Bounds on the magnetization of the Hubbard model with exchange on a chain with triangles and four sites per cell at n = 9/8

Spin-½ electrons move on an infinite one-dimensional lattice with sites A, B, C and D in each cell. Each cell's bonds, with the far end's cell offset in brackets, are of four types:
  α: A–B, A–D
  β: A–C, C–A(1)
  γ: B–D
  δ: C–C(1)
Coordination numbers are 4 for A and C, and 2 for B and D.

  H = Σ_bonds [−t T_ij + J S_i·S_j] + Σ_sites U d_i,

with T_ij = Σ_σ (c†_iσ c_jσ + h.c.), n_i = n_i↑ + n_i↓, d_i = n_i↑ n_i↓ and S_i the spin at i. Here t = 1, J = −0.4 and U = 3. There are n = 9/8 electrons per site, or 9/2 per cell. Let m be twice the total Sᶻ per site, and e(m) the lowest energy per site at that m. How large can m be in a ground state, with and without a field term −b m?

Bounds are rounded outwards (lower ones down, upper ones up), the lines' intercepts down and trial values Φ up. Percentages come from the printed numbers, and the percentage of saturation is rounded up.

Lower bounds come from Anderson's argument. In a symmetry-averaged state equivalent terms have equal means, so one cell of H − μ Σ n_i − 2bSᶻ has the same mean as any cluster operator h with the same total coefficient for each type of term. That mean is at least the lowest level of h over all particle numbers, or the sum of these if several clusters share h. The equivalent sites are B ~ D. The coefficients are optimized on the sites A0 B0 C0 D0 (I) and C0 A1 B1 C1 (II), and then on A0 B0 C0 D0 A1 B1 C1 D1, there with T_ij and S_i·S_j allowed on further pairs, in 16 s a point. Sites are named by position, so B1 is site B of cell 1. Upper bounds are from matrix-product states of bond dimension up to 56. The gap between the two is given relative to the energy 0.840 that the lowest trial state gains over uncorrelated sites, filled at random so as to minimize just the on-site terms. These have energy 0.375.

At m = 1/8, with sites numbered from 1 as listed, the coefficients on four sites, at μ = 2.75 and b = 0, round to
  h on I = −1.29(T_12 + T_14)/2 − 0.02 T_13 − T_24 + 0.52(S_1·S_2 + S_1·S_4)/2 − 0.04 S_1·S_3 − 0.4 S_2·S_4 + 1.07 d_1 + 3.39(d_2 + d_4)/2 + 0.02 d_3 − 1.15 n_1 − 3.36(n_2 + n_4)/2 − 0.01 n_3.
  h on II = −0.71 T_23 − 1.98(T_12 + T_24)/2 − T_14 − 1.32 S_2·S_3 − 0.76(S_1·S_2 + S_2·S_4)/2 − 0.4 S_1·S_4 + 1.93 d_2 + 2.61 d_3 + 2.98(d_1 + d_4)/2 − 1.6 n_2 − 2.14 n_3 − 2.74(n_1 + n_4)/2.
With 0, 1, 2, … electrons the lowest levels are about 0.00, −3.11, −5.72, −6.036, −6.061, −6.061, −6.045, −5.58, −4.56 on I; 0.00, −3.58, −6.51, −8.54, −8.709, −8.709, −8.22, −7.02, −5.44 on II. The proved minima give e ≥ [−6.0614 − 8.7093 + 2.75 × 4.5]/4 ≥ −0.599.

At m = 3/4, the coefficients on four sites, at μ = 1.81 and b = 0.89, round to
  h on I = −0.46(T_12 + T_14)/2 − T_24 + 0.88(S_1·S_2 + S_1·S_4)/2 − 0.4 S_2·S_4 − 0.13 d_1 + 2.73(d_2 + d_4)/2 + 0.18 n_1 − 1.39(n_2 + n_4)/2 − 0.88 Sᶻ_1 − 2.98(Sᶻ_2 + Sᶻ_4)/2.
  h on II = −1.54 T_23 − 2(T_12 + T_24)/2 − T_14 − 1.68 S_2·S_3 − 0.8(S_1·S_2 + S_2·S_4)/2 − 0.4 S_1·S_4 + 3.13 d_2 + 3.27 d_3 + 3(d_1 + d_4)/2 − 1.99 n_2 − 2.23 n_3 − 1.81(n_1 + n_4)/2 − 0.9 Sᶻ_2 − 0.58 Sᶻ_3 − 1.78(Sᶻ_1 + Sᶻ_4)/2.
The levels are about 0.00, −2.49, −3.023, −3.023, −3.023, −3.020, −3.015, −2.24, 0.18 on I; 0.00, −4.53, −7.10, −9.04, −9.138, −9.133, −8.13, −6.02, −2.66 on II. The proved minima give e ≥ [−3.0235 − 9.1376 + 1.81 × 4.5 + 0.89 × 3]/4 ≥ −0.337. A separate certificate, not shown, has less rounded coefficients, and its own minima over all particle numbers give −0.334.

The table's other lower bounds, including all those on 8 sites, come from separate certificates that are not shown. Unless stated otherwise, what follows uses the better lower bound in each row. Full polarization is m = 7/8. Each certificate holds at every m, as a line of slope b below e(m).
m | lower bound, 4 sites | lower bound, 8 sites | upper bound | gap | the better bound's line
0 | −0.599 | −0.536 | −0.465 | 8.5% | −0.536
1/8 | −0.599 | −0.536 | −0.464 | 8.6% | −0.536
3/8 | −0.595 | −0.529 | −0.448 | 9.6% | −0.692 + 0.434m
1/2 | −0.530 | −0.460 | −0.374 | 10% | −0.763 + 0.605m
5/8 | −0.434 | −0.379 | −0.297 | 9.8% | −0.818 + 0.702m
3/4 | −0.334 | −0.280 | −0.204 | 9.0% | −0.943 + 0.883m
7/8 | −0.164 | −0.164 | −0.107 | 6.8% | –
At full polarization any large enough b will do, so no line is listed.

Without a field, no line may lie above a trial energy at the ground state's m. Here the state with m = 0 reaches −0.465, so m ≤ (−0.465 + 0.763)/0.605 ≤ 0.50. That is 58% of saturation at most. By convexity and spin reversal e(0) is the minimum, so full polarization costs at least −0.164 + 0.465 = 0.301 and at most −0.107 + 0.536 = 0.429 per site. To beat the state with m = 3/8, saturation needs b ≥ (−0.164 + 0.448)/0.5 ≥ 0.568.

In a field, m minimizes e − bm. A line a + sm and a trial value Φ of e − bm then require a + (s − b)m ≤ Φ.
  At b = 0.2 the state with m = 3/8 reaches −0.523, so m ≤ (−0.523 + 0.818)/(0.702 − 0.2) ≤ 0.59.
  At b = 0.4 the state with m = 3/8 reaches −0.598, so m ≥ (−0.598 + 0.536)/(0 − 0.4) ≥ 0.15 and m ≤ (−0.598 + 0.943)/(0.883 − 0.4) ≤ 0.72.
  At b = 0.5 the state with m = 3/8 reaches −0.635, so m ≥ (−0.635 + 0.536)/(0 − 0.5) ≥ 0.19 and m ≤ (−0.635 + 0.943)/(0.883 − 0.5) ≤ 0.81.
  At b = 0.7 the state with m = 5/8 reaches −0.734, so m ≥ (−0.734 + 0.536)/(0 − 0.7) ≥ 0.28.

Convexity also brackets the field that holds a given m between chords (lower limits under 0.01 are left out):
  m = 1/8: b ≤ (−0.448 + 0.536)/0.25 ≤ 0.36
  m = 3/8: b ≤ (−0.107 + 0.529)/0.5 ≤ 0.85
  m = 1/2: b ≥ (−0.460 + 0.464)/0.375 ≥ 0.01 and b ≤ (−0.107 + 0.460)/0.375 ≤ 0.95
  m = 5/8: b ≥ (−0.379 + 0.448)/0.25 ≥ 0.27 and b ≤ (−0.107 + 0.379)/0.25 ≤ 1.09
  m = 3/4: b ≥ (−0.280 + 0.448)/0.375 ≥ 0.44 and b ≤ (−0.107 + 0.280)/0.125 ≤ 1.39